Rydberg blockade on an 8-site patch of the honeycomb lattice, at detuning Δ = 4

8 atoms sit on a triangular grid of spacing 1 (dots are empty):
 1   2
   .   3
 4   5
   .   6
 7   8
A radius of 1.3 blockades 7 pairs: 1–2, 2–3, 3–5, 4–5, 5–6, 6–8, 7–8. No such pair may be doubly excited. In units of half the Rabi frequency, H = −Σ σˣᵢ − Δk on the allowed configurations, where k counts excited atoms and Δ = 4. Bound the lowest energy E₀.

Bounds, including those on Hψ/ψ, ⟨k⟩ and the cliques' levels, are rounded outwards (lower ones down, upper ones up). Widths come from the printed bounds.

Keeping the blockade only inside the cliques {1,2}, {3,5}, {4}, {6}, {7,8} enlarges the space, which can only lower the energy. Each clique is then a superatom whose drive grows as √size, with lowest level −(4 + √(16 + 4×2))/2 > −4.45 and −(4 + √(16 + 4×1))/2 > −4.237, so E₀ ≥ −3×4.45 − 2×4.237 = −21.824.

Off-diagonal elements are ≤ 0, so E₀ ≥ min Hψ/ψ for any ψ > 0 (Barta). The N(k) configurations with k excitations leave at most F(k) atoms free to be excited. Take ψ = 2.7ᵏ. Then Hψ/ψ (last column) is lowest for an excited set that leaves the most free:
k | N | such a set | its free atoms | F | −k/2.7 − 4k − 2.7F ≥
0 | 1 | {} | {1…8} | 8 | −21.6
1 | 8 | {1} | {3…8} | 6 | −20.58
2 | 21 | {1,3} | {4,6,7,8} | 4 | −19.55
3 | 21 | {1,3,4} | {6,7,8} | 3 | −21.22
4 | 7 | {1,3,4,6} | {7} | 1 | −20.19
5 | 1 | {1,3,4,6,7} | {} | 0 | −21.86
So this ψ gives E₀ ≥ −21.86. From above, ψ = 5.9ᵏ weights the rows by N×34.81ᵏ, mostly k = 3 (1.4%), k = 4 (16.5%) and k = 5 (82.0%). The unrounded weights give ⟨k⟩ ≥ 4.8053, so E₀ ≤ −(4 + 2/5.9)⟨k⟩ ≤ −20.85.

Now let ψ be any function of k. Barta gives E₀ ≥ −21.3 if every ratio r(k) = ψ(k+1)/ψ(k) has F(k)r(k) ≤ 21.3 − 4k − k/r(k−1). Rounding each down:
  r(0) = 21.3/8 → 2.662
  r(1) = (21.3 − 4 − 1/2.662)/6 → 2.82
  r(2) = (21.3 − 8 − 2/2.82)/4 → 3.147
  r(3) = (21.3 − 12 − 3/3.147)/3 → 2.782
  r(4) = (21.3 − 16 − 4/2.782)/1 → 3.862
and finally 21.3 − 20 − 5/3.862 ≈ 0.0053 ≥ 0. This is a tridiagonal eigenproblem with squared off-diagonals (k+1)F(k) = 8, 12, 12, 12, 5. Rayleigh's upper bound replaces F(k) by its mean (k+1)N(k+1)/N(k), giving 8, 2²×21/8 ≈ 10.5, 3²×21/21 ≈ 9.00, 4²×7/21 ≈ 5.33, 5²×1/7 ≈ 3.57.

Or each excited atom brings its own factor:
atoms | neighbours | factor | true occupation ≈
1, 7 | 1: {2} | 4.05 | 0.95
4 | 4: {5} | 4.05 | 0.95
2, 8 | 2: {1,3} | 0.32 | 0.0001
3, 6 | 3: {2,5} | 4.05 | 0.95
5 | 5: {3,4,6} | 0.32 | <0.0001
Of the 59 configurations, none is worse than the first of these three:
  {2,5,8} excited, none free: −12 − 3/0.32 ≥ −21.375
  {1,3,4,6,7} excited, none free: −20 − 5/4.05 ≥ −21.235
  none excited, all free: −5×4.05 − 3×0.32 ≥ −21.210
So E₀ ≥ −21.375, against −21.86 with one factor.

Barta's and Rayleigh's bounds, each optimized separately, with parameters counted after symmetry and widths relative to the 1.181638 that driving provably gains below −20:
  ψ(k), from the two tridiagonal eigenvalues (5 parameters): [−21.2962, −20.8515], 38%
  a factor per excited atom (5 parameters): [−21.2340, −21.1816], 4.4%
  × a function of k (9 parameters): [−21.1879, −21.1816], 0.53%
  × a factor per free atom (12 parameters): [−21.181706, −21.181638], 0.0058%
  × pair factors at distance 2 in the blockade graph (14 parameters): [−21.181679, −21.181638], 0.0035%
  eigenvector (all 59 configurations): [−21.181639, −21.181638]

Eigenvectors also give E₀ ≥ −20.0018 at Δ = 3.75 and −22.3687 at 4.25. By concavity in Δ, the ground state's ⟨k⟩ lies between 4(21.181638 − 20.0018) = 4.719352 and 4(22.3687 − 21.181638) = 4.748248. So a measurement finds the one maximum independent set with probability ≥ ⟨k⟩ − 4 ≥ 0.719352 (numerically 0.76).